Where are the electrons of Th⁶⁵⁺?

Th⁶⁵⁺ (manganese-like thorium) has 25 electrons and a fixed nucleus, with H = Σᵢ(−½∇ᵢ² − 90/rᵢ) + W (continuum, nonrelativistic, atomic units), where W sums 1/rᵢⱼ over 300 pairs. Let n count the electrons within R of the nucleus. Bound ⟨n⟩ in an exact ground state, of energy E, for R = 0.022, 0.081, 0.11 and 0.24 bohr.

Bounds are rounded outwards (lower ones down, upper ones up). The gap and percentages come from the printed numbers.

The Hartree–Fock determinant [Ar] 3d⁷ ⁴F gives E ≤ −20300. So for any number t, a lower bound L on H + tn gives, in the ground state, t⟨n⟩ ≥ L − E ≥ L + 20300. Smearing the 25 electrons to Gaussians of width s lowers their repulsion, and their difference from a screening charge (charges q shaped like exp(−r²/a²)) has a positive Coulomb energy. Dropping that square gives Onsager's inequality W ≥ Σᵢu(rᵢ) − D, with u(r) = maxₛ[Σq erf(r/√(a² + s²))/r − 1/(√(2π)s)] and D = ΣΣqq′/√(π(a² + a′²)). That leaves independent electrons, whose lowest levels we add up. At t = 0, (q, a) = (1.6, 0.016), (5.1, 0.043), (8.8, 0.099), (9.5, 0.16) gives D ≤ 2608.54 (the unrounded sum of self-energies near 63.8, 241, 312, 225 and cross terms near 201, 158, 107, 469, 330, 501). At a few radii, with one term for each Gaussian and the smeared electron's self-energy last, adding the terms as rounded:

r | best s | u(r) | screened charge 90 − ru
0.01 | 0.012 | 83 + 127 + 99 + 67 − 33 = 343 | 86.6
0.02 | 0.014 | 65 + 119 + 98 + 66 − 28 = 320 | 83.6
0.05 | 0.024 | 31.5 + 86.6 + 90.2 + 64.2 − 16.6 = 255.9 | 77.2
0.1 | 0.039 | 16.0 + 50.2 + 71.8 + 57.9 − 10.2 = 185.7 | 71.4
0.2 | 0.074 | 8.0 + 25.5 + 43.0 + 42.3 − 5.4 = 113.4 | 67.3
0.5 | 0.22 | 3.20 + 10.18 + 17.54 + 18.82 − 1.81 = 47.93 | 66.0

Lower bounds on the filled levels of −½∇² − 90/r + u are 1s² −3722.73, 2s² −780.66, 2p⁶ −763.21, 3s² −302.59, 3p⁶ −294.60, 3d⁷ −280.16, so E ≥ −17919.94 − 2608.54 ≥ −20529. That gap, 229 or 1.1% of the upper bound's size, gets divided by t, so t can't be small, while a large t distorts the atom.

The term tn is a barrier of radius R for t > 0, which bounds the count from below, and a well for t < 0, which bounds it from above. The screening is refitted each time. The table has the best t tried from a round series, and, if that gives information, a smaller and a larger one.

R | t | L | count
0.022 | 700 | −19213 | ≥ 1.5
0.022 | 1500 | −17846 | ≥ 1.6
0.022 | 3000 | −15803 | ≥ 1.4
0.022 | −700 | −21964 | ≤ 2.4
0.022 | −1500 | −23767 | ≤ 2.4
0.022 | −3000 | −27800 | ≤ 2.5
0.081 | 150 | −19082 | ≥ 8.1
0.081 | 300 | −17751 | ≥ 8.4
0.081 | 700 | −15119 | ≥ 7.4
0.081 | −100 | −21562 | ≤ 12.7
0.081 | −200 | −22667 | ≤ 11.9
0.081 | −500 | −26604 | ≤ 12.7
0.11 | 100 | −19265 | ≥ 10.3
0.11 | 200 | −18103 | ≥ 10.9
0.11 | 500 | −15012 | ≥ 10.5
0.11 | −70 | −21490 | ≤ 17.0
0.11 | −150 | −22733 | ≤ 16.3
0.11 | −300 | −25348 | ≤ 16.9
0.24 | 50 | −19343 | ≥ 19.1
0.24 | 100 | −18202 | ≥ 20.9
0.24 | 200 | −16326 | ≥ 19.8
0.24 | −1000 | −45303 | ≤ 25.1 (no information)

For the barrier of height 300 and radius 0.081, (q, a) = (1.7, 0.017), (4.2, 0.045), (8.5, 0.11), (10.5, 0.17) gives D ≤ 2296.11 and, per electron, the lower bounds 1s² −3455.03, 2s² −614.46, 2p⁶ −560.59, 3s² −272.96, 3p⁶ −265.21, 3d⁷ −259.21, so H + tn ≥ −15454.17 − 2296.11 ≥ −17751. Hence ⟨n⟩ ≥ (−17751 + 20300)/300 ≥ 8.4.

For the well of depth 200 and radius 0.081, (q, a) = (1.6, 0.016), (5.5, 0.045), (8.4, 0.084), (9.4, 0.14) gives D ≤ 2914.09 and, per electron, the lower bounds 1s² −3898.17, 2p⁶ −913.69, 2s² −911.09, 3s² −315.41, 3d¹⁰ −309.99, 3p³ −306.97, so H + tn ≥ −19752.29 − 2914.09 ≥ −22667. Hence ⟨n⟩ ≤ (−22667 + 20300)/(−200) ≤ 11.9.

Taking the best rows, and that the count lies between 0 and 25:

R | subshells with ⟨r⟩ < R | determinant's count | certified count | enclosed charge 90 − ⟨n⟩
0.022 | 1s | 2.0 | 1.6 to 2.4 | 87.6 to 88.4
0.081 | 1s 2s 2p | 10.0 | 8.4 to 11.9 | 78.1 to 81.6
0.11 | 1s 2s 2p | 13.1 | 10.9 to 16.3 | 73.7 to 79.1
0.24 | 1s 2s 2p 3s 3p 3d | 23.9 | 20.9 to 25.0 | 65.0 to 69.1

The intervals span 40%, 35%, 41% and 17% of the determinant's counts. On average at most 4.1 electrons lie beyond 0.24 bohr.